The magnetization curve of the spin-1 Ising–Heisenberg bond-alternating chain with single-ion anisotropy

Each cell n ∈ ℤ has spins aₙ and bₙ of length 1 (ħ = 1), and

H = H₀ − h Sᶻ_total, with H₀ = Σₙ [aᶻₙbᶻₙ + 0.5 [bₙ·aₙ₊₁ + (aᶻₙ)² + (bᶻₙ)²]].

Bound M, the ground state's Sᶻ per cell, for h ≥ 0.

Bounds on energies, M and h are rounded outwards (lower ones down, upper ones up). Widths come from the printed bounds.

Let e(h) be the ground-state energy per cell. At h = 1.8, the translates of

K = 0.4 aᶻ₁bᶻ₁ + 0.6 aᶻ₂bᶻ₂ + 0.4 b₁·a₂ + 0.1 b₂·a₃ + 0.25 (aᶻ₁)² + 0.15 (aᶻ₂)² + 0.1 (aᶻ₃)² + 0.15 (bᶻ₁)² + 0.35 (bᶻ₂)² − 0.45 aᶻ₁ − 1.1 aᶻ₂ − 0.25 aᶻ₃ − bᶻ₁ − 0.8 bᶻ₂

add up to H. The lowest sectors of K begin at −1.394 for total Sᶻ = 1 (45 states), −(23 + √77)/20 ≈ −1.58875 for 2 (30), −(23 + √77)/20 ≈ −1.58875 for 3 (15) and −1.503 for 4 (5). So e(1.8) ≥ −1.5888.

Below, L ≤ e comes in the same way from clusters of up to seven spins, with optimized weights. These are separate certificates, which are not printed, and L(1.8) = −1.584 improves on the bound from K. A matrix-product state with ⟨H₀⟩ ≤ ε and magnetization m (both rounded safely) gives e ≤ U = ε − hm, rounded up. Reversing all spins shows that M ≥ 0 for h > 0. A ground state at h is a trial state at h′, so (h′ − h)M ≤ U(h) − L(h′), and the best h′ on each side gives the last column. A cluster certificate proves M = 2 for h > 2.501.

h | ε | m | U | L | proved M
0 | −0.6741 | 0 | −0.6741 | −0.6795 | within ±0.014
0.2 | −0.6741 | 0 | −0.6741 | −0.6795 | 0 to 0.027
0.4 | −0.6741 | 0 | −0.6741 | −0.6795 | 0 to 0.065
0.6 | −0.6741 | 0 | −0.6741 | −0.687 | 0 to 0.25
0.8 | −0.4383 | 0.3333 | −0.7049 | −0.723 | 0.08 to 0.60
1 | −0.1481 | 0.6666 | −0.8147 | −0.8244 | 0.45 to 0.85
1.2 | 0.2183 | 1 | −0.9817 | −0.9841 | 0.78 to 1.01
1.4 | 0.2183 | 1 | −1.1817 | −1.184 | 0.988 to 1.006
1.6 | 0.2183 | 1 | −1.3817 | −1.384 | 0.994 to 1.012
1.8 | 0.2183 | 1 | −1.5817 | −1.584 | 0.996 to 1.089
2 | 0.6249 | 1.2083 | −1.7917 | −1.7994 | 1.03 to 1.32
2.2 | 0.8818 | 1.3333 | −2.0514 | −2.0541 | 1.26 to 1.50
2.4 | 1.25001 | 1.5 | −2.34999 | −2.35001 | 1.47 to 1.76
2.6 | 2.5 | 2 | −2.7 | −2.7 | 2

The trial energy −0.6741 exceeds L(0.6) by at most 0.0129, so M ≤ 0.0129/(0.6 − h) below 0.6. For 0 < h ≤ 0.45, this keeps M within 0 to 0.086. The trial state at h = 0 has, averaged over n, ⟨aᶻₙbᶻₙ⟩ = −0.737, ⟨bₙ·aₙ₊₁⟩ = −1.585, ⟨(aᶻₙ)²⟩ = 0.856 and ⟨(bᶻₙ)²⟩ = 0.856.

The trial energy 0.2183 − h exceeds L(1.2) by at most 0.0024 and L(1.8) by at most 0.0023, so 1 − 0.0024/(h − 1.2) ≤ M ≤ 1 + 0.0023/(1.8 − h) in between. For 1.35 ≤ h ≤ 1.65, this keeps M within 0.984 to 1.016, where 1 is 1/2 of saturation. The trial state at h = 1.2 has, averaged over n, ⟨aᶻₙ⟩ = 0.500, ⟨bᶻₙ⟩ = 0.500, ⟨aᶻₙbᶻₙ⟩ = 0.185, ⟨bₙ·aₙ₊₁⟩ = −0.934, ⟨(aᶻₙ)²⟩ = 0.500 and ⟨(bᶻₙ)²⟩ = 0.500.

At h = 1.6, the rows 1.2 and 1.8 give (−0.9841 + 1.3817)/0.4 ≤ M ≤ (−1.3817 + 1.584)/0.2. That interval depends on the cluster (a run of sites in the order a₁, b₁, a₂, …) as follows. The row a₁…a₃ beats the −1.5888 of K on the same cluster, because K has simple weights in place of the optimal ones.

best of up to three clusters of each length, by the sum of both L | L(1.2) | L(1.8) | M(1.6) | width, as a part of saturation | time
a₁b₁a₂ | −1.042 | −1.61 | 0.84 to 1.15 | 16% | 0.05 s
a₁…b₂ | −1.01 | −1.61 | 0.92 to 1.15 | 12% | 0.07 s
a₁…a₃ | −0.9904 | −1.5887 | 0.978 to 1.035 | 2.9% | 0.2 s
a₁…b₃ | −0.9887 | −1.5887 | 0.982 to 1.035 | 2.7% | 0.4 s
first table (up to 7 spins) | −0.9841 | −1.584 | 0.994 to 1.012 | 0.90% | 2 s

The rounded table can't prove an exactly flat plateau, but it limits how wide one can be. A state of magnetization M has ⟨H₀⟩ ≥ L + hM for every row of the first table. To be a ground state it must lie at or below every trial energy, which is possible only between the fields listed here for chosen values of M.

M | ⟨H₀⟩ ≥ | lowest h | highest h
0 | −0.6795 | 0 | (−0.4383 + 0.6795)/0.3333 ≤ 0.73
1 | 0.216 | (0.216 + 0.1481)/(1 − 0.6666) ≥ 1.09 | (0.6249 − 0.216)/(1.2083 − 1) ≤ 1.97